Frustrating spins 2 and 5/2 on a bow tie

Site 1 has spin s = 2; sites 2, 3, 4, 5 have spin s = 5/2. H = Σ J Sᵢ·Sⱼ over 6 bonds:
J = 1 on 1–2, 1–4, 1–5, 2–3
J = x on 1–3, 4–5
As x rises from 0, bound the first point x* at which the ground state's total spin changes.

Bounds are rounded outwards (lower ones down, upper ones up), and the intercepts and slopes of the states' lines are rounded up. Percentages come from the printed bounds.

Write H = A + xB. For x ≤ 0, Lieb–Mattis applies to the sublattices {1,3} and {2,4,5}, of spins 2 + 5/2 = 9/2 and 3×5/2 = 15/2, so S = 3. Let E be the lowest energy with S = 3, and F that of the other 12 sectors. Certified diagonalization (<0.1 s) gives, at x = 0:
S | multiplets | energy ≥ | slope ⟨B⟩ ≤
0 | 21 | −18.876 | −0.918
1 | 60 | −20.796 | 2.043
2 | 90 | −22.739 | 6.014
3 | 105 | −24.697 | 10.990
4 | 105 | −23.585 | 9.917
5 | 94 | −21.926 | 8.744
6 | 76 | −19.506 | 7.595
The 6 sectors left out have energy ≥ −16.130.

Split B into solvable pieces:
  S₁·S₃ ≥ −2×(5/2 + 1) = −7
  S₄·S₅ ≥ −(5/2)×(5/2 + 1) = −8.75
So B ≥ −7 − 8.75 = −15.75. By Weyl, F ≥ −23.585 − 15.75x while E's state at x = 0 gives E ≤ −24.696 + 10.99x, so x* ≥ 1.111/26.74 ≥ 0.0415.

E and F are concave, so they lie above their chords and below their states' lines ⟨A⟩ + x⟨B⟩. The spin holds while one of E's lines is under F's chords, and has changed once one of F's lines is under E's chords. A coarse scan first finds the spin changed at x = 0.5, so start there.
x = 0.5: E ≥ −19.492 with line −21.289 + 3.597x, and F ≥ −19.832 (S = 1) with line −20.701 + 1.74x.
  −24.696 + 10.99x minus F's chord is −1.111 at 0 and 0.631 at 0.5, so x* ≥ 0.5×1.111/1.742 ≥ 0.31.
  −20.701 + 1.74x minus E's chord is 3.996 at 0 and −0.339 at 0.5, so x* ≤ 0.5×3.996/4.335 ≤ 0.47.
x = 0.4: E ≥ −20.339 with line −24.641 + 10.758x, and F ≥ −20.37 (S = 2) with line −22.686 + 5.795x.
  −24.641 + 10.758x minus F's chord is −1.056 at 0 and 0.0322 at 0.4, so x* ≥ 0.4×1.056/1.0882 ≥ 0.3881.
  −22.686 + 5.795x minus E's chord is 2.011 at 0 and −0.029 at 0.4, so x* ≤ 0.4×2.011/2.04 ≤ 0.3944.
x = 0.39: E ≥ −20.4466 with line −24.6456 + 10.767x, and F ≥ −20.4273 (S = 2) with line −22.6905 + 5.8034x.
  [0, 0.39] is safe: at worst, at 0.39, −20.446 < −20.428.
  −24.6456 + 10.767x minus F's chord is −0.01917 at 0.39 and 0.0312 at 0.4, so x* ≥ 0.39 + 0.01×0.01917/0.05037 ≥ 0.3938.
  −22.6905 + 5.8034x minus E's chord is 0.019426 at 0.39 and −0.03014 at 0.4, so x* ≤ 0.39 + 0.01×0.019426/0.049566 ≤ 0.3940.

So 0.3938 ≤ x* ≤ 0.3940. The width is 0.051% of the lower end, and Weyl's bound reached 11% of that end. To first order in x, S = 2 would cross at (−22.739 + 24.697)/(10.99 − 6.014) ≈ 0.393. Classical spins start to cant near 0.400. Further diagonalization finds a ground state with S = 2 at x = 0.395; S = 1 at x = 0.5; S = 0, 1 or 2 (tied to rounding) at x = 1; S = 1 at x = 1.5 and 2; S = 2 at x = 3, 5 and 10.